Heat-bath dynamics of sequences of 4 letters with forbidden neighbours

Each site of an infinite chain holds one of a, b, c, d. There may be no string bd, ca, da, db or dd. All allowed configurations have equal weight. At rate 1 each site is redrawn given all the others. Bound the generator's gap Δ in equilibrium.

All bounds are rounded outwards (lower ones down, upper ones up). The percentage width comes from the printed bounds.

Minus the generator is H = Σhᵢ, with projectors hᵢ = 1 − (conditional average over site i). In each context, with a dot for that site, the odds of a:b:c:d are
1:1:0:0 in a·a b·a
1:1:1:0 in a·b b·b b·c
1:1:1:1 in a·c
1:0:1:0 in a·d b·d
0:1:1:0 in c·b
0:1:1:1 in c·c
Elsewhere its value is forced.
The moves connect all fillings of 3 or more sites, so only constants are invariant.

On 2 free sites (in parentheses) between fixed ones, the slowest blocks of H are
a(aa,ac,ba,bc,cc,dc)d: [[4,−2,−2,0,0,0], [−2,5,0,−1,−1,−1], [−2,0,4,−2,0,0], [0,−1,−2,5,−1,−1], [0,−1,0,−1,3,−1], [0,−1,0,−1,−1,3]]/4, eigenvalues 0, 1/2, 1 (×2), 3/2, 2
c(ba,bb,cb)a: [[1,−1,0], [−1,2,−1], [0,−1,1]]/2, eigenvalues 0, 1/2, 3/2
c(ba,bb,bc,cb,cc,dc)b: [[4,−2,−2,0,0,0], [−2,7,−2,−3,0,0], [−2,−2,8,0,−2,−2], [0,−3,0,6,−3,0], [0,0,−2,−3,7,−2], [0,0,−2,0,−2,4]]/6, eigenvalues 0, 1/2, 2/3, 4/3, 3/2, …
c(ba,bb,bc,cb,cc,cd,dc)c: [[4,−2,−2,0,0,0,0], [−2,7,−2,−3,0,0,0], [−2,−2,8,0,−2,0,−2], [0,−3,0,7,−2,−2,0], [0,0,−2,−2,8,−2,−2], [0,0,0,−2,−2,4,0], [0,0,−2,0,−2,0,4]]/6, characteristic polynomial x(x − 1)(x − 2)(3x² − 6x + 2)(9x² − 18x + 7), eigenvalues 0, (3 − √3)/3, (3 − √2)/3, 1, (3 + √2)/3, …
c(ba,bc,cc,dc)d: [[3,−3,0,0], [−3,7,−2,−2], [0,−2,4,−2], [0,−2,−2,4]]/6, characteristic polynomial x(x − 1)(3x² − 6x + 2), eigenvalues 0, (3 − √3)/3, 1, (3 + √3)/3

A short certificate, checked exactly, is M = 0.55{h₁,h₂} + 0.45{h₂,h₃} + {h₁,h₃} + ΣᵢΣ_P aᵢ(P) Pᵢ ≥ 0, where h = ΣP, with one projector P for each context:
context | a₁, a₂, a₃ | 1 − Σa
a·a | −0.1, 0.5, 0.38 | 0.22
a·b | 0.2, 0.3, 0.28 | 0.22
a·c | 0.25, 0.37, 0.16 | 0.22
a·d | 0, 0.4, 0.38 | 0.22
b·a | 0.05, 0.5, 0.23 | 0.22
b·b | 0.21, 0.35, 0.22 | 0.22
b·c | 0.12, 0.45, 0.21 | 0.22
b·d | 0, 0.5, 0.28 | 0.22
c·b | 0.29, 0.48, 0.01 | 0.22
c·c | 0.28, 0.36, 0.14 | 0.22
The anticommutators have total weight 1 at each distance up to 2, as in H², and farther terms commute and have products ≥ 0. So the translates of M add up to at most H² − 0.22H, and Δ ≥ 0.22.

The transfer matrix on a, b, c, d is [[1,1,1,1], [1,1,1,0], [0,1,1,1], [0,0,1,0]]. From x⁴ − 3x³ + 2x − 1 = 0 its top eigenvalue is 2.789, with left vector (1, 1.789, 2.200, 1.148) and right (1, 0.9175, 0.6414, 0.2300). Unrounded, these give P(aa) = 0.0831, P(ab) = 0.0762, P(ac) = 0.0533, P(ad) = 0.0191, P(ba) = 0.149, P(bb) = 0.136, P(bc) = 0.0953, P(cb) = 0.168, P(cc) = 0.117, P(cd) = 0.0420, P(dc) = 0.0611, which add up to 1 before rounding.

Upper bounds. A test function Σₓe^(ikx)uₓ gives Δ ≤ f/S, its Dirichlet form over its variance, per site. Below, [w] is 1 where the string w occurs and 0 elsewhere. For u = [a] − [c] at k = 0, f sums probability × rate × |change|² over one direction of each move that contributes: a(b→a)a 0.0298 × 1/2 × 1; a(b→a)b 0.0273 × 1/3 × 1; a(b→a)c 0.0191 × 1/4 × 1; a(c→a)b 0.0273 × 1/3 × 4; a(c→a)c 0.0191 × 1/4 × 4; a(c→a)d 0.00685 × 1/2 × 4; a(c→b)b 0.0273 × 1/3 × 1; a(c→b)c 0.0191 × 1/4 × 1; a(d→a) 0.0191 × 1/4 × 1; a(d→c) 0.0191 × 1/4 × 1; b(b→a)a 0.0533 × 1/2 × 1; b(b→a)b 0.0489 × 1/3 × 1; b(b→a)c 0.0342 × 1/3 × 1; b(c→a)b 0.0489 × 1/3 × 4; b(c→a)c 0.0342 × 1/3 × 4; b(c→a)d 0.0123 × 1/2 × 4; b(c→b)b 0.0489 × 1/3 × 1; b(c→b)c 0.0342 × 1/3 × 1; c(c→b)b 0.0601 × 1/2 × 1; c(c→b)c 0.0420 × 1/3 × 1; c(d→c) 0.0420 × 1/3 × 1. S is the Fourier sum of the covariances at all distances, and both come from unrounded values. The best few distinct bounds from each length of string, with k the best multiple of π/2 or π/3 for each u:
u | mean | covariance at distance 0, 1, … | k | S | f | Δ ≤
[d] | 0.0611 | 0.0574, −0.00374, 0.00412 | π | 0.0759 | 0.0424 | 0.559
[a] − [c] | −0.0953 | 0.550, 0.138, 0.0346 | 0 | 0.903 | 0.397 | 0.440
[a] − [d] | 0.171 | 0.264, 0.0349, 0.0246 | 0 | 0.3852 | 0.1909 | 0.496
[c] − [d] | 0.266 | 0.317, −0.0566, 0.0263 | π | 0.505 | 0.235 | 0.466
[cd] | 0.0420 | 0.0403, −0.00177, 0.00364 | π | 0.0515 | 0.0376 | 0.731
[dc] | 0.0611 | 0.0574, −0.00374, 0.00412 | π | 0.0759 | 0.0424 | 0.559
Optimizing u on 2, 3, 4, 5 sites (7, 20, 55, 154 parameters, 0.1 s) gives Δ ≤ 0.337, 0.3291, 0.3284, 0.3283 at k = 0.

Lower bounds. Let εₘ be the least nonzero level of m consecutive terms with the worst fixed boundary. Terms more than 1 apart commute, so their products are ≥ 0, and ‖h‖ ≤ 1. Squaring the block and adding its translates, as Knabe did, then gives Δ ≥ (mεₘ − 1)/(m − 1). Gosset and Mozgunov's weights j(m + 1 − j) on the terms give (35/32)(ε₅ − 1/7) at m = 5. More flexibly, a semidefinite program makes Σᵢⱼhᵢhⱼ/(m − |i − j|) − γΣhᵢ/m + Y⊗1 − 1⊗Y ≥ 0 on the block, where Y acts on the excited states of m − 1 terms, within each class of strings that they connect. Over all translates Y cancels and only distant products are missing, so H² ≥ γH and Δ ≥ γ.
m | largest matrix | εₘ ≥ | that boundary | Knabe | Gosset–Mozgunov | unknowns in Y | γ | seconds
2 | 11 | 0.4226 | c…c | none | none | 23 | 0.102 | 0.09
3 | 31 | 0.3241 | c…d | none | 0.0334 | 258 | 0.310 | 0.3
4 | 86 | 0.3241 | d…d | 0.0988 | 0.147 | 2226 | 0.3257 | 5
5 | 240 | 0.3244 | d…d | 0.1555 | 0.198 | – | not run | 0.1

What mattered at m = 3. Each version of that inequality is limited by a worst block state (uncertified), whose products at distance 0, 1, … add up to about the best γ, in units of its energy. With Y = 0 it has 27, 50, 23% of its energy on successive terms, whereas Y forces equal shares.
version | % of its energy in the leading contexts | products by distance | γ
Y = 0 | c·c: 39, b·c: 28, b·d: 17, c·b: 8, the rest: 8 | 1.000, −1.015, 0.008 | none
no products beyond distance 1 | c·c: 53, c·b: 11, b·c: 10, b·b: 10, the rest: 16 | 1.000, −0.873 | 0.126
full | c·c: 29, b·b: 16, b·c: 16, a·c: 13, the rest: 26 | 1.000, −0.713, 0.024 | 0.310

So 0.3257 ≤ Δ ≤ 0.3283, a width of 0.79% of the upper bound.